A Jastrow factor for the transverse-field Ising model on a tree of eight sites

Each site has a spin ½ with Pauli matrices X, Y, Z, and a string is a product of these. Enclose the lowest eigenvalue E₀ of
  (a) H = −3Z₁Z₂ − 3Z₂Z₃ − 3Z₃Z₄ − 3Z₃Z₅ − 3Z₅Z₆ − 3Z₆Z₇ − 3Z₇Z₈ − 4X₁ − 4X₂ − 4X₃ − 4X₄ − 4X₅ − 4X₆ − 4X₇ − 4X₈
  (b) H = 2Z₁Z₂ − Z₂Z₃ + 2Z₃Z₄ + 3Z₃Z₅ + 3Z₅Z₆ + 2Z₆Z₇ + 2Z₇Z₈ − X₁ − X₂ − 5X₃ − X₄ − 5X₅ − 5X₆ − 5X₇ − 3X₈

Bounds are rounded outwards (lower ones down, upper ones up). Percentages come from the rounded numbers as printed.

(a) Call a bond broken if its ZZ term is positive, and let ψ be the product of a factor x for each broken bond. No off-diagonal element of H is positive, so the least value of Hψ/ψ is a lower bound (Barta). Flipping a spin multiplies ψ by x for each of its bonds that breaks, and by 1/x for each that heals. Divide the size of each ZZ coupling into shares for its first and second site. Then Hψ/ψ is a sum over sites of a field term, the coefficient of X times those factors, and a bond term, the shares of the broken bonds minus those of the others. Each site can be minimized separately. Take
bond | x | shares of its two sites
1–2 | 2/3 | 7/4, 5/4
2–3 | 3/4 | 7/4, 5/4
3–4 | 2/3 | 5/4, 7/4
3–5 | 4/5 | 7/4, 5/4
5–6 | 2/3 | 3/2, 3/2
6–7 | 4/5 | 3/2, 3/2
7–8 | 2/3 | 5/4, 7/4
Each line names a site's bonds, and gives its field term plus its bond term for every pattern, in binary order with 1 for broken (00, 01, 10, 11 for two bonds):
  sites 1 (1–2), 4 (3–4) and 8 (7–8), x = (2/3), shares (7/4): −8/3 − 7/4, −6 + 7/4; least −53/12
  site 2 (1–2, 2–3), x = (2/3, 3/4), shares (5/4, 7/4): −2 − 3, −32/9 + 1/2, −9/2 − 1/2, −8 + 3; least −5
  site 3 (2–3, 3–4, 3–5), x = (3/4, 2/3, 4/5), shares (5/4, 5/4, 7/4): −8/5 − 17/4, −5/2 − 3/4, −18/5 − 7/4, −45/8 + 7/4, −128/45 − 7/4, −40/9 + 7/4, −32/5 + 3/4, −10 + 17/4; least −117/20
  site 5 (3–5, 5–6), x = (4/5, 2/3), shares (5/4, 3/2): −32/15 − 11/4, −24/5 + 1/4, −10/3 − 1/4, −15/2 + 11/4; least −293/60
  site 6 (5–6, 6–7), x = (2/3, 4/5), shares (3/2, 3/2): −32/15 − 3, −10/3, −24/5, −15/2 + 3; least −77/15
  site 7 (6–7, 7–8), x = (4/5, 2/3), shares (3/2, 5/4): −32/15 − 11/4, −24/5 − 1/4, −10/3 + 1/4, −15/2 + 11/4; least −101/20
So E₀ ≥ −53/12 − 5 − 117/20 − 53/12 − 293/60 − 77/15 − 101/20 − 53/12 = −235/6 ≥ −39.1667.

For an upper bound, take these blocks side by side (unnormalized, with Z = 1 on ↑):
  |↑↑↑⟩ + 2|↑↑↓⟩ + |↑↓↑⟩ + 3|↑↓↓⟩ + |↓↑↑⟩ + 2|↓↑↓⟩ + 2|↓↓↑⟩ + 5|↓↓↓⟩ on sites 1, 2 and 3, with ⟨X₁⟩ = 44/49, ⟨X₂⟩ = 38/49, ⟨X₃⟩ = 34/49, ⟨Z₃⟩ = −5/7, ⟨Z₁Z₂⟩ = 19/49, ⟨Z₂Z₃⟩ = 23/49
  2|↑⟩ + 3|↓⟩ on site 4, with ⟨X₄⟩ = 12/13, ⟨Z₄⟩ = −5/13
  |↑⟩ + 2|↓⟩ on site 5, with ⟨X₅⟩ = 4/5, ⟨Z₅⟩ = −3/5
  3|↑↑↑⟩ + 2|↑↑↓⟩ + 2|↑↓↑⟩ + 3|↑↓↓⟩ + 4|↓↑↑⟩ + 3|↓↑↓⟩ + 4|↓↓↑⟩ + 7|↓↓↓⟩ on sites 6, 7 and 8, with ⟨X₆⟩ = 47/58, ⟨Z₆⟩ = −16/29, ⟨X₇⟩ = 49/58, ⟨X₈⟩ = 26/29, ⟨Z₆Z₇⟩ = 10/29, ⟨Z₇Z₈⟩ = 25/58
A term's mean is the product of its parts' means in the blocks. This gives ⟨H⟩ = −3·(19/49) − 3·(23/49) − 3·(−5/7)·(−5/13) − 3·(−5/7)·(−3/5) − 3·(−3/5)·(−16/29) − 3·(10/29) − 3·(25/58) − 4·(44/49) − 4·(38/49) − 4·(34/49) − 4·(12/13) − 4·(4/5) − 4·(47/58) − 4·(49/58) − 4·(26/29) ≤ −34.5706.

Hence −39.1667 ≤ E₀ ≤ −34.5706, a gap of 13% of the trial energy's depth below the spectrum's mean (at 0). Numerically (uncertified) E₀ ≈ −36.0875, so the lower bound has 67% of the slack.

(b) Take
bond | x | shares of its two sites
1–2 | 2/5 | 1, 1
2–3 | 7/8 | 1/4, 3/4
3–4 | 3/4 | 7/4, 1/4
3–5 | 3/4 | 5/4, 7/4
5–6 | 3/4 | 5/4, 7/4
6–7 | 4/5 | 3/4, 5/4
7–8 | 3/4 | 5/4, 3/4
The site terms are
  site 1 (1–2), x = (2/5), shares (1): −2/5 − 1, −5/2 + 1; least −3/2
  site 2 (1–2, 2–3), x = (2/5, 7/8), shares (1, 1/4): −7/20 − 5/4, −16/35 − 3/4, −35/16 + 3/4, −20/7 + 5/4; least −45/28
  site 3 (2–3, 3–4, 3–5), x = (7/8, 3/4, 3/4), shares (3/4, 7/4, 5/4): −315/128 − 15/4, −35/8 − 5/4, −35/8 − 1/4, −70/9 + 9/4, −45/14 − 9/4, −40/7 + 1/4, −40/7 + 5/4, −640/63 + 15/4; least −1615/252
  site 4 (3–4), x = (3/4), shares (1/4): −3/4 − 1/4, −4/3 + 1/4; least −13/12
  site 5 (3–5, 5–6), x = (3/4, 3/4), shares (7/4, 5/4): −45/16 − 3, −5 − 1/2, −5 + 1/2, −80/9 + 3; least −53/9
  site 6 (5–6, 6–7), x = (3/4, 4/5), shares (7/4, 3/4): −3 − 5/2, −75/16 − 1, −16/3 + 1, −25/3 + 5/2; least −35/6
  site 7 (6–7, 7–8), x = (4/5, 3/4), shares (5/4, 5/4): −3 − 5/2, −16/3, −75/16, −25/3 + 5/2; least −35/6
  site 8 (7–8), x = (3/4), shares (3/4): −9/4 − 3/4, −4 + 3/4; least −13/4
So E₀ ≥ −3/2 − 45/28 − 1615/252 − 13/12 − 53/9 − 35/6 − 35/6 − 13/4 = −1319/42 ≥ −31.4048.

For an upper bound, start from the state with X₁ = X₂ = X₃ = X₄ = X₅ = X₆ = X₇ = X₈ = 1. With c = cos θ and s = sin θ, U = exp(iθG/2) has U†PU = cP + i·sPG if P anticommutes with G. Apply U in turn for
  G = Z₁Y₂, c₁ = 21/29, s₁ = −20/29
  G = Z₅Y₆, c₂ = 24/25, s₂ = −7/25
  G = Y₃Z₅, c₃ = 24/25, s₃ = −7/25
  G = Z₃Y₄, c₄ = 24/25, s₄ = −7/25
Only products of the fixed strings have nonzero means in the starting state, so ⟨Z₁Z₂⟩ = s₁ = −20/29, ⟨Z₂Z₃⟩ = ⟨Z₆Z₇⟩ = ⟨Z₇Z₈⟩ = 0, ⟨Z₃Z₄⟩ = s₄ = −7/25, ⟨Z₃Z₅⟩ = s₃ = −7/25, ⟨Z₅Z₆⟩ = s₂ = −7/25, ⟨X₁⟩ = ⟨X₂⟩ = c₁ = 21/29, ⟨X₃⟩ = c₃c₄ = 576/625, ⟨X₄⟩ = c₄ = 24/25, ⟨X₅⟩ = c₂c₃ = 576/625, ⟨X₆⟩ = c₂ = 24/25, ⟨X₇⟩ = ⟨X₈⟩ = 1. This gives ⟨H⟩ = 2·(−20/29) + 2·(−7/25) + 3·(−7/25) + 3·(−7/25) − 21/29 − 21/29 − 5·(576/625) − 24/25 − 5·(576/625) − 5·(24/25) − 5 − 3 ≤ −28.0435.

Hence −31.4048 ≤ E₀ ≤ −28.0435, a gap of 12% of the trial energy's depth below the spectrum's mean (at 0). Numerically E₀ ≈ −28.6853, so the lower bound has 81% of the slack.